The three lowest ³P° levels of O⁶⁺, with all forces screened at κ = 0.04

Two electrons move in continuous space around a fixed nucleus of charge 8. In atomic units,
H = p₁²/2 + p₂²/2 − 8exp(−0.04r₁)/r₁ − 8exp(−0.04r₂)/r₂ + exp(−0.04r₁₂)/r₁₂.
The ³P° sector has L = 1, odd parity and antisymmetry in the positions of 1 and 2. Its continuum starts at E∞, the screened 1s energy of O⁷⁺. Enclose its lowest levels E₁ ≤ E₂ ≤ E₃, relative to the binding energies Bₖ = E∞ − Eₖ, taking the bound on E₄ from a homotopy.

Bounds and the final ranges are rounded outwards (lower ends down, upper ends up), but Ritz values along the path to the nearest. Gaps, shortfalls and margins come from the printed numbers, unless stated otherwise.

The start. Dropping exp(−0.04r₁₂)/r₁₂ leaves H(0), two electrons in −8exp(−0.04r)/r. Counting nodes in interval arithmetic gives −31.68119603 ≤ E∞ ≤ −31.68119602. Every other orbital lies above −7.7, and twice that exceeds E∞, so below E∞ one electron stays in 1s. Screening raises a level by between 0 and 0.32:
orbital | Coulomb | screened ≥ | Coulomb + 0.32
2p | −8.0000 | −7.6840 | −7.6800
3p | −3.5556 | −3.2454 | −3.2356
4p | −2.0000 | −1.6977 | −1.6800
5p | −1.2800 | −0.9875 | −0.9600
6p | −0.8889 | −0.6078 | −0.5689
7p | −0.6531 | −0.3847 | −0.3331
8p | −0.5000 | −0.2457 | −0.1800
Adding E∞, the lowest ³P° levels of H(0) are at least −39.366 (1s2p), −34.927 (1s3p), −33.379 (1s4p), −32.669 (1s5p), −32.289 (1s6p), −32.066 (1s7p) and −31.927 (1s8p).

The homotopy. H(t) = H(0) + t exp(−0.04r₁₂)/r₁₂ increases with t, so a lower bound on a level holds for all later t. Each step picks a t at which level j is still under the known bound ρ on level j + 1, and bounds level j by Temple's inequality, Eⱼ ≥ ⟨H⟩ − σ²/(ρ − ⟨H⟩), for a function of 147 terms with variance σ². It starts from H(0)'s level 6, and rounds each bound down:
t | known | ⟨H(t)⟩ | σ² | new
1 | E₆ ≥ −32.066 | −32.1249 | 1.34e-5 | E₅ ≥ −32.126
1 | E₅ ≥ −32.126 | −32.41606 | 2.69e-4 | E₄ ≥ −32.417
So the index falls from 6 to 4, and that level's Ritz value at t = 1 is −32.417.

The lowest Ritz values along the path, in the homotopy's space of 147 terms:
t | E₁ | E₂ | E₃ | E₄ | E₅
0 | −39.365 | −34.927 | −33.379 | −32.669 | −32.289
0.25 | −38.928 | −34.731 | −33.271 | −32.602 | −32.246
0.5 | −38.501 | −34.540 | −33.166 | −32.538 | −32.204
0.75 | −38.083 | −34.354 | −33.065 | −32.477 | −32.164
1 | −37.674 | −34.174 | −32.967 | −32.417 | −32.125

Temple and Lehmann. Take the bound on E₄ as ρ = −32.417. No level lies between E₃ and ρ, so (H − E₃)(H + 32.417) ≥ 0. Any ψ with ⟨H⟩ < −32.417 and variance σ² then gives E₃ ≥ ⟨H⟩ − σ²/(−32.417 − ⟨H⟩). Temple's bound uses the third Rayleigh–Ritz function, and Lehmann's the function that maximizes the right-hand side, among
ψ = [w₂P(Ω) + w₁P(Ω − 2)] exp(−8r₁ − 2.3r₂) + w₂P(Ω − 2) exp(−12r₁ − 12r₂) − (1 ↔ 2),
where wⱼ = xⱼ + iyⱼ, and each P(n) is any polynomial of degree n in r₁, r₂, r₁₂ (absent for n < 0). The table gives the Ritz upper bound, that function's variance, the two lower bounds, and the gap from Lehmann to Ritz.
Ω | terms | Ritz | σ² | Temple | Lehmann | gap/B₃ | seconds
1 | 4 | −3.6 | 498 | – | – | – | 0.06
2 | 12 | −32.58 | 4.33 | −60 | −34.3 | 1.3 | 0.2
3 | 28 | −32.928 | 0.801 | −34.5 | −33.07 | 0.11 | 0.4
4 | 55 | −32.9638 | 0.105 | −33.16 | −32.9717 | 0.0061 | 0.8
5 | 96 | −32.96681 | 0.00973 | −32.985 | −32.96748 | 5.2e-4 | 2
6 | 154 | −32.967000 | 6.46e-4 | −32.9682 | −32.967052 | 4.0e-5 | 4
Up to Ω = 1 the Ritz value exceeds −32.417, so no lower bound is given. Interval arithmetic certifies −32.967052 ≤ E₃ ≤ −32.967000, and the upper bound gives the scale B₃ ≈ 1.286.

A certificate of 10 terms:
ψ = (1 − 1.1r₂ + 0.085r₁₂ − 0.82r₂² − 0.065r₁₂² + 0.57r₂³ + 0.02r₂r₁₂²) w₂ exp(−8r₁ − 2.3r₂) + (−0.0084) w₁ exp(−8r₁ − 2.3r₂) + (1.1r₂ + 1.3r₁) w₂ exp(−12r₁ − 12r₂) − (1 ↔ 2)
has ⟨H⟩ ≈ −32.905 and σ² ≈ 0.110. Subtracting 0.110/0.488 gives E₃ ≥ −33.14, which is 0.13 B₃ short of the upper bound. Refitting without each term in turn, with unrounded coefficients, multiplies the shortfall by 4.5, 2.0, 1.4, 2.6, 1.3, 8.3, 1.2, 1.1, 1.2, 1.3.

Uncertified moments of three trial functions for E₃, where a cusp is the mean logarithmic slope of ψ at contact:
function | Ritz, Ω = 2 | Lehmann, Ω = 2 (mostly level 2) | Ritz, Ω = 6
⟨r₁⟩ = ⟨r₂⟩ | 1.157 | 0.9601 | 1.725
⟨r₁₂⟩ | 2.144 | 1.749 | 3.271
⟨1/r₁₂⟩ | 0.8023 | 0.7578 | 0.4234
cusp in r₁ (Kato's value: −8) | −7.952 | −8.000 | −8.000

Level 2. The lower bound on E₃, rounded down, now serves as ρ = −32.97, with
ψ = [w₂P(Ω) + w₁P(Ω − 2)] exp(−8r₁ − 3r₂) + w₂P(Ω − 2) exp(−12r₁ − 12r₂) − (1 ↔ 2).
Ω | terms | Ritz | σ² | Temple | Lehmann | gap/B₂ | seconds
1 | 4 | −33.8 | 2.19 | −36.5 | −36.3 | 1.0 | 0.07
2 | 12 | −34.147 | 0.612 | −34.67 | −34.242 | 0.038 | 0.3
3 | 28 | −34.1731 | 0.0496 | −34.215 | −34.1785 | 0.0022 | 0.5
4 | 55 | −34.17425 | 0.00380 | −34.1775 | −34.17504 | 3.2e-4 | 0.9
5 | 96 | −34.174297 | 2.41e-4 | −34.17450 | −34.174385 | 3.5e-5 | 2
6 | 154 | −34.1742990 | 2.07e-5 | −34.174317 | −34.1743090 | 4.0e-6 | 4
At Ω = 2, by the unrounded values, Lehmann gives up about 0.020 in ⟨H⟩ to cut σ² from 0.612 to 0.131. So −34.1743090 ≤ E₂ ≤ −34.1742990, and the upper bound gives the scale B₂ ≈ 2.493.

A certificate of 9 terms:
ψ = (1 − 0.94r₂ + 0.12r₁₂ − 0.044r₁r₂ + 0.054r₁r₁₂ − 0.093r₁₂² − 0.46r₂³ − 0.0062r₁r₂r₁₂ + 0.027r₂r₁₂²) w₂ exp(−8r₁ − 3r₂) − (1 ↔ 2)
has ⟨H⟩ ≈ −34.1713 and σ² ≈ 0.0244. Subtracting 0.0244/1.2013 gives E₂ ≥ −34.192, which is 0.0071 B₂ short of the upper bound. Refitted without each term in turn, the shortfall grows by factors of 57, 21, 3.0, 1.1, 1.1, 1.9, 91, 1.0, 1.3.

Where the slack in E₂ is. By quadrature, each range of the larger distance holds these shares of the Ritz function's probability and variance:
max(r₁, r₂) | probability at Ω = 5 | σ² at Ω = 2 | σ² at Ω = 5
below 0.06 | < 0.1% | 5.8% | 7.5%
0.06 to 0.3 | 1.8% | 63.1% | 40.3%
0.3 to 2 | 63.7% | 27.1% | 46.1%
2 to 4 | 34.3% | 4.0% | 5.2%
above 4 | 0.2% | < 0.1% | 0.9%

Level 1. The lower bound on E₂, rounded down, now serves as ρ = −34.18, with
ψ = [w₂P(Ω) + w₁P(Ω − 2)] exp(−8r₁ − 4.5r₂) + w₂P(Ω − 2) exp(−12r₁ − 12r₂) − (1 ↔ 2).
Ω | terms | Ritz | σ² | Temple | Lehmann | gap/B₁ | seconds
0 | 1 | −37.3 | 4.45 | −38.8 | −38.8 | 0.25 | 0.04
1 | 4 | −37.650 | 0.583 | −37.82 | −37.723 | 0.012 | 0.06
2 | 12 | −37.6739 | 0.04225 | −37.686 | −37.6769 | 5.0e-4 | 0.2
3 | 28 | −37.67441 | 0.00406 | −37.6756 | −37.67496 | 9.2e-5 | 0.4
4 | 55 | −37.67443 | 5.26e-4 | −37.67459 | −37.67455 | 2.0e-5 | 0.9
5 | 96 | −37.674435 | 8.50e-5 | −37.674460 | −37.674453 | 3.0e-6 | 2
At Ω = 2, by the unrounded values, Lehmann gives up about 0.0015 in ⟨H⟩ to cut σ² from 0.04225 to 0.0158. So −37.674453 ≤ E₁ ≤ −37.674435, and the upper bound gives the scale B₁ ≈ 5.993.

A certificate of 8 terms:
ψ = (1 + 0.52r₂ + 0.22r₁₂ + 0.71r₂² − 0.25r₁r₂ + 0.25r₁r₁₂ − 0.17r₁₂² + 0.048r₁₂³) w₂ exp(−8r₁ − 4.5r₂) − (1 ↔ 2)
has ⟨H⟩ ≈ −37.67262 and σ² ≈ 0.0140. Subtracting 0.0140/3.49262 gives E₁ ≥ −37.6767, which is 3.8e-4 B₁ short of the upper bound. Refitted without each term in turn, the shortfall grows by factors of 860, 24, 10, 18, 4.3, 4.5, 2.9, 1.5.

What mattered for E₁. With the space at Ω = 4 restricted in one way at a time, the unrounded bounds lie this far from the unrounded Ritz value at Ω = 5, in units of B₁:
restriction | terms | Ritz above | Lehmann below
full space | 55 | 2.5e-7 | 1.9e-5
without exp(−12r₁ − 12r₂) | 45 | 4.2e-7 | 2.8e-5
no r₁₂ in P | 27 | 3.5e-4 | 0.0067
even powers of r₁₂ in P | 36 | 4.7e-5 | 0.0026
P linear in r₁₂ | 43 | 5.4e-6 | 2.8e-4
P quadratic in r₁₂ | 51 | 4.7e-7 | 3.5e-5
only the factor w₂ | 45 | 3.9e-7 | 2.7e-5

What the starting level buys:
start at t = 0 | steps in t | E₄ ≥ | margin over E₃'s upper bound, in B₃
E₄ ≥ −32.669 | none | −32.669 | 0.23
E₅ ≥ −32.289 | 1 | −32.418 | 0.43
E₆ ≥ −32.066 | 1, 1 | −32.417 | 0.43
E₇ ≥ −31.927 | 1, 1, 1 | −32.417 | 0.43

What follows. One unit of energy is about 27.211 eV, and the approximate values come from the lower ends. The last 2 columns show how far each lower bound falls short of the best upper one, divided by that level's scale.
k | Bₖ | ≈ Bₖ in eV | H(0) | Lehmann
1 | 5.993238 to 5.993257 | 163 | 0.28 | 3.0e-6
2 | 2.4931029 to 2.4931130 | 67.8 | 0.30 | 4.0e-6
3 | 1.285803 to 1.285856 | 35.0 | 0.32 | 4.0e-5
The fourth ³P° level is bound by at most 0.74.